Weighted clusters for the spin-1/2 XY model on the doubled body-centred cubic lattice, J = (1, 1), Δ = 0

Spins 1/2 sit on the infinite doubled body-centred cubic lattice (two copies, or layers, joined site by site). Its 3D cell has two sites (A1, A2), and A1(1,0,0) is A1 shifted by (1,0,0) cells. Each cell's nine bonds form two symmetry classes:
class 1, J₁ = 1: A1–A1(1,0,0), A1–A1(0,1,0), A1–A1(0,0,1), A1–A1(1,1,1), A2–A2(1,0,0), A2–A2(0,1,0), A2–A2(0,0,1), A2–A2(1,1,1) (in a layer, making separate nets)
class 2, J₂ = 1: A1–A2 (rungs, making dimers)
H = Σ J (SˣᵢSˣⱼ + SʸᵢSʸⱼ + Δ SᶻᵢSᶻⱼ) counts each bond once, with Δ = 0 and ħ = 1. Bound the ground-state energy per site, e.

Bounds are rounded outwards (lower ones down, upper ones up). Gaps and percentages come from the printed numbers.

Let t₁, t₂ be the means of ⟨SˣSˣ + SʸSʸ⟩ over each class and z₁, z₂ those of ⟨SᶻSᶻ⟩ over each class. Then e = 4t₁ + 0.5 t₂. One bond splits by its total Sᶻ, with levels −0.5, 0.5, 0. Term by term, e ≥ −(9/2) × 0.5 = −2.2500.

Any state bounds e from above. These repeat a unit along the given cell vectors, perhaps with commuting or disjoint gates on top, so that interval arithmetic can evaluate them on the infinite lattice.
optimized unit | repeated by | e ≤
four unentangled spins | (1,1,0) (1,0,1) (0,1,1) | −1.125 + 10⁻⁶
four spins with 18 commuting gates exp(−iθSᶻSᶻ), one a bond, in local axes | (1,1,0) (1,0,1) (0,1,1) | −1.1595
one 16-site cluster | (2,2,2) (1,0,−1) (0,2,0) | −1.1421
one 16-site cluster joined by four 4-site gates | (2,2,2) (1,0,−1) (0,2,0) | −1.1503

For Anderson's cluster bound, spread one cell's total couplings, 8 for t₁, 1 for t₂, 0 for z₁ and 0 for z₂, over the matching terms in a cluster, to make an operator W. Averaged over its symmetry copies, ⟨W⟩ = 2e in the ground state, so e ≥ λ/2 for its lowest eigenvalue λ. The weights can be tuned, and other terms added with weights that cancel over equivalent places, since neither changes that average. These are six of 43 clusters tried with tuned weights, each the best trade-off of bound and simplicity in its size range, except V, picked as a weaker contrast:
I, a class-1 square with one of its 26 neighbours: A1, A1(1,0,0), A1(1,1,0), A1(0,1,0), A2(0,1,0)
II, A1 with six of its nine neighbours: A1, A1(−1,0,0), A1(1,0,0), A1(0,−1,0), A1(0,0,−1), A1(1,1,1), A2
III, A1 with eight of its nine neighbours: A1, A1(−1,0,0), A1(0,−1,0), A1(0,0,−1), A1(1,1,1), A1(0,1,0), A1(0,0,1), A1(−1,−1,−1), A2
IV, a class-1 bond with ten of its 16 neighbours: A1, A1(1,0,0), A2, A1(0,−1,0), A1(0,0,−1), A1(1,1,1), A1(1,1,0), A1(1,0,1), A1(0,−1,−1), A1(0,1,0), A1(0,0,1), A1(−1,−1,−1)
V, a class-1 square with six of its 26 neighbours and two further sites: A1, A1(1,0,0), A1(1,1,0), A1(0,1,0), A2, A2(1,1,0), A2(1,0,0), A2(0,1,0), A1(0,0,−1), A1(1,1,1), A2(0,0,−1), A2(1,1,1)
VI, a class-1 bond with twelve of its 16 neighbours: A1, A1(1,0,0), A2, A2(1,0,0), A1(0,−1,0), A1(0,0,−1), A1(1,1,1), A1(1,1,0), A1(1,0,1), A1(0,−1,−1), A1(2,0,0), A1(0,1,0), A1(0,0,1), A1(−1,−1,−1)

The table has certified lower bounds on e, with the number of free weights in brackets. The gap is from a row's best bound to the best trial state's energy, relative to that energy's magnitude, 1.1595.
cluster | sites | bonds by class | equal weights | tuned weights | added pair terms | added four-site terms | gap | seconds
I | 5 | 4+1 | −1.4703 | −1.4648 (2) | none free | −1.4648 (3) | 26% | <0.1
II | 7 | 5+1 | −1.3020 | −1.3020 (4) | −1.3020 (10) | −1.3020 (41) | 12% | 0.2
III | 9 | 7+1 | −1.2580 | −1.2580 (4) | −1.2580 (14) | not run | 8.5% | 0.2
IV | 12 | 19+1 | −1.2834 | −1.2428 (10) | −1.2354 (26) | not run | 6.5% | 3
V | 12 | 16+6 | −1.3021 | −1.2935 (2) | −1.2780 (6) | −1.2765 (59) | 10% | 4
VI | 14 | 21+2 | −1.2709 | −1.2286 (16) | −1.2188 (46) | not run | 5.1% | 43
On VI, tuned weights close 38% of the gap from −1.2709 and added pair terms 8.8%. The 9 sites of III beat the 12 of V by 0.0185.

Number the sites of IV from 1 to 12. Each row's terms share its weight evenly.
for | terms | equal weight | mean in a ground state of that W | tuned weight
t₁ | 1–2 | 8/19 | −0.254 | 4.77
t₁ | 1–4, 1–5, 1–6 | 24/19 | −0.257 | 1.53
t₁ | 1–10, 1–11, 1–12 | 24/19 | −0.263 | 1.49
t₁ | 2–7, 2–8, 2–9 | 24/19 | −0.278 | 0.72
t₁ | 4–8, 4–9, 5–7, 5–9, 6–7, 6–8 | 48/19 | −0.289 | −0.26
t₁ | 7–10, 8–11, 9–12 | 24/19 | −0.311 | −0.25
t₂ | 1–3 | 1 | −0.330 | 1
z₁ | 1–2 | 0 | −0.021 | −3.83
z₁ | 1–4, 1–5, 1–6 | 0 | −0.023 | 1.21
z₁ | 1–10, 1–11, 1–12 | 0 | −0.026 | 1.25
z₁ | 2–7, 2–8, 2–9 | 0 | −0.043 | 0.79
z₁ | 4–8, 4–9, 5–7, 5–9, 6–7, 6–8 | 0 | −0.052 | 0.3
z₁ | 7–10, 8–11, 9–12 | 0 | −0.068 | 0.28
z₂ | 1–3 | 0 | −0.080 | 0
Equal weights let t₁ be −0.311 on 7–10 but −0.254 on the equivalent 1–2. Tuning gives these two terms the weights −0.083 and 4.8, and both means become −0.275 in a mixture of the tuned W's lowest states. For total Sᶻ = 0, 1, 2, 3, 4, W's lowest levels are −2.4856, −2.4859, −2.4465, −2.3601, −2.1999, and no other sector goes below the least of them. With these rounded weights, interval Cholesky factorization proves W ≥ −2.4860, so e ≥ −1.2430. The table's −1.2428 comes from a separate certificate, with the weights tuned to seven decimals.

That optimum still tells apart operators that the lattice makes equivalent. Added terms equalize the set below, the best of up to four tried, using two of the 16 further free weights.
added terms | mean beforehand | weight
Sᶻ₁Sᶻ₇, Sᶻ₁Sᶻ₈, Sᶻ₁Sᶻ₉ | −0.003 | 1.4
Sᶻ₂Sᶻ₆, Sᶻ₂Sᶻ₄, Sᶻ₂Sᶻ₅ | −0.018 | −1.1
Sᶻ₄Sᶻ₁₁, Sᶻ₅Sᶻ₁₀, Sᶻ₆Sᶻ₁₀, Sᶻ₆Sᶻ₁₁, Sᶻ₄Sᶻ₁₂, Sᶻ₅Sᶻ₁₂ | −0.018 | −0.3
The 14 earlier weights are now 4.5, 2.1, 1.1, 0.8, −0.2, −0.3, 1, −3.6, 1.3, 1.9, −0.2, 0.3, 0.3, 0. With this rounding, W ≥ −2.4757, so e ≥ −1.2379, a gain of 0.0051. The table's −1.2354 comes from a separate certificate, with all 26 free weights tuned to seven decimals.

The best lower bound is the table's entry for VI with added pair terms, whose certificate isn't printed. So −1.2188 ≤ e ≤ −1.1595, which is 0.0345 to 0.0938 below the unentangled state's −1.125. Quantum Monte Carlo on 1024 sites at temperature 1/40 gives an uncertified −1.1640 ± 0.0003, 92% of the way from the lower bound to the upper.
uncertified mean | optimum of cluster VI | best trial state | difference × coefficient in e
t₁ | −0.2713 | −0.2577 | 0.0544
t₂ | −0.2669 | −0.2577 | 0.0046
z₁ | −0.0246 | −0.0151 | 0.0000
z₂ | −0.0204 | −0.0151 | 0.0000
The last column adds up to 0.0590, which differs from cluster VI's gap of 0.0593 owing to rounding.

Retuning cluster IV, without added terms, at other values of Δ gives these bounds, beside its uncertified means:
Δ | e ≥ | t₁ | t₂ | z₁ | z₂
−0.6 | −1.1691 | −0.28 | −0.28 | −0.03 | −0.03
−0.4 | −1.1918 | −0.27 | −0.28 | −0.03 | −0.03
−0.2 | −1.2165 | −0.28 | −0.28 | −0.03 | −0.03
0.2 | −1.2708 | −0.28 | −0.28 | −0.03 | −0.03
0.4 | −1.3008 | −0.27 | −0.28 | −0.03 | −0.03
0.8 | −1.3682 | −0.27 | −0.27 | −0.04 | −0.04
Used as a trial state at another Δ, the original ground state has energy e + (4z₁ + 0.5 z₂)(Δ), which can't be below that row's bound. Since e ≤ −1.1595, Δ = 0.8 gives 4z₁ + 0.5 z₂ ≥ (−1.3682 + 1.1595)/0.8 ≥ −0.261 and Δ = −0.6 gives 4z₁ + 0.5 z₂ ≤ (−1.1691 + 1.1595)/(−0.6) ≤ 0.016.